Bounds on the spin states of ions of spin 1/2 and 1 joined by a ligand at 120°

The cluster has five orbitals and seven electrons, with model parameters in eV:
- ion A: orbital d₁ at ε = 0; U = 5
- ligand L: orbitals x and y at ε = −6; U = 4, J = 1.2
- ion B: orbitals d₁ and d₂ at ε = −3.4; U = 5, J = 0.8
Each atom has Σ εᵢnᵢ + U Σ nᵢ↑nᵢ↓, plus Kanamori's (U − 5J/2)nᵢnⱼ − 2J Sᵢ·Sⱼ + J(c†ᵢ↑c†ᵢ↓cⱼ↓cⱼ↑ + h.c.) for each pair of its orbitals. The hopping −t Σσ (c†ᵢσ cⱼσ + h.c.) has t = 0.87 for A(d₁)–L(x); t = −0.87 for B(d₁)–L(x); t = 0.5 for A(d₁)–L(y) and B(d₁)–L(y).

E(S) is this finite model's lowest energy with total spin S, measured from −16.2 eV, the rounded minimum without hopping. Which spin is lowest, and how much of the Hilbert space does a proof need?

Bounds are rounded outwards (lower ones down, upper ones up, after a tiny safety margin that can shift even round values). Differences and percentages come from the printed numbers.

Write n(s) for an atom with n electrons and spin s. The atomic multiplets used below are
- A: 0(0) at 0; 1(1/2) at 0; 2(0) at 5
- L: 2(1) at −11.6; 2(0) at −9.2 and −6.8; 3(1/2) at −12; 4(0) at −12
- B: 1(1/2) at −3.4; 2(1) at −4.2; 2(0) at −2.6; 3(1/2) at 0.8

Sort the states of spin S into classes by the multiplet on each atom. If a state's parts have lengths xₖ, then ⟨H⟩ ≥ Σ fₖxₖ² − 2Σ τₖₗxₖxₗ, where fₖ is class k's atomic energy and τₖₗ, for l < k, is the norm of the hopping between two classes. So this comparison matrix's lowest eigenvalue bounds E(S) from below. H also conserves the parity of the electron count in each of {A(d₁), L(x), L(y), B(d₁)} and B(d₂), so each parity sector can have its own matrix, and E(S) is at least the least of their bounds. Numerically a lowest state lies in (even, odd) for S = 1/2 and 3/2. There the matrix has 10 classes for S = 1/2 and four classes for S = 3/2.

class | A L B | f | τ to earlier rows, S = 1/2 | τ to earlier rows, S = 3/2 | x² at the bound, S = 1/2 | true weight
1 | 1(1/2) 4(0) 2(1) | 0 | – | – | 0.884 | 0.927
2 | 1(1/2) 4(0) 2(0) | 1.6 | – | no such state | 0.016 | <10⁻⁵
3 | 0(0) 4(0) 3(1/2) | 5 | – | no such state | 0.004 | 0.0005
4 | 1(1/2) 3(1/2) 3(1/2) | 5 | 1.00 to 1, 1.00 to 2, 1.42 to 3 | 1.00 to 1 | 0.052 | 0.036
5 | 2(0) 3(1/2) 2(1) | 5 | 1.00 to 1 | 1.00 to 1 | 0.038 | 0.035
6 | 2(0) 4(0) 1(1/2) | 5.8 | 1.23 to 5 | no such state | 0.002 | 0.0004
7 | 2(0) 3(1/2) 2(0) | 6.6 | 1.00 to 2, 0.710 to 6 | no such state | 0.0009 | 0.00002
8 | 2(0) 2(1) 3(1/2) | 10.4 | 1.00 to 4, 0.502 to 5, 0.869 to 7 | 1.00 to 4, 1.00 to 5 | 0.001 | 0.0002
9 | 2(0) 2(0) 3(1/2) | 12.8 | 1.00 to 4, 0.869 to 5, 0.502 to 7 | no such state | 0.001 | 0.0006
10 | 2(0) 2(0) 3(1/2) | 15.2 | 1.00 to 4, 0.869 to 5, 0.502 to 7 | no such state | 0.0007 | 0.0001

With their entries unrounded, the matrices' lowest eigenvalues are at least −0.4516 and −0.3873. Next, keep all states below a cut in f. Alone they give an upper bound. Keeping their coupling to the rest, whose own block is replaced by floors from its comparison matrix, gives a lower bound. For S = 1/2 the cuts keep 1, 3, 18, 24 and 37 of 40 states. The last row is a verified diagonalization, and the others took 0.1 s in all.

method | E(1/2) | E(3/2)
classes by charge alone | ≥ −0.6272 | ≥ −0.3899
classes by multiplet | ≥ −0.4833 | ≥ −0.3899
classes by multiplet and parity | ≥ −0.4516 | ≥ −0.3873
cut at 1 eV | [−0.452, 0.001] | [−0.388, 0.001]
cut at 3 eV | [−0.452, 0.001] | [−0.388, 0.001]
cut at 6 eV | [−0.3921, −0.3792] | [−0.3841, −0.3746]
cut at 10 eV | [−0.3915, −0.3793] | [−0.3841, −0.3746]
cut at 16 eV | [−0.3915, −0.3914] | [−0.3841, −0.3840]
all states | [−0.39149, −0.39148] | [−0.38407, −0.38406]

For S = 1/2 the multiplet bound in the sector shown misses the last row's upper end by 0.06012 eV, or 15% of |E(1/2)|, which measures the gain from hopping. Making the true state's couplings between classes all negative changes nothing, so the slack comes from its parts not attaining the norms and floors. The ground state is a doublet, and the quartet is 7.41 to 7.43 meV higher. Given its upper bound, the rows down to classes by charge alone already exclude the other spin shown.

With every hopping scaled, the bound by multiplet and parity and a numerical eigenvector give these brackets.

factor | E(1/2) | E(3/2) | width/|E(1/2)|
0.25 | [−0.02537, −0.02512] | [−0.02511, −0.02509] | 1.0%
0.5 | [−0.1038, −0.0999] | [−0.09966, −0.09942] | 3.9%
1.5 | [−1.125, −0.854] | [−0.835, −0.821] | 32%
2 | [−2.125, −1.462] | [−1.408, −1.376] | 45%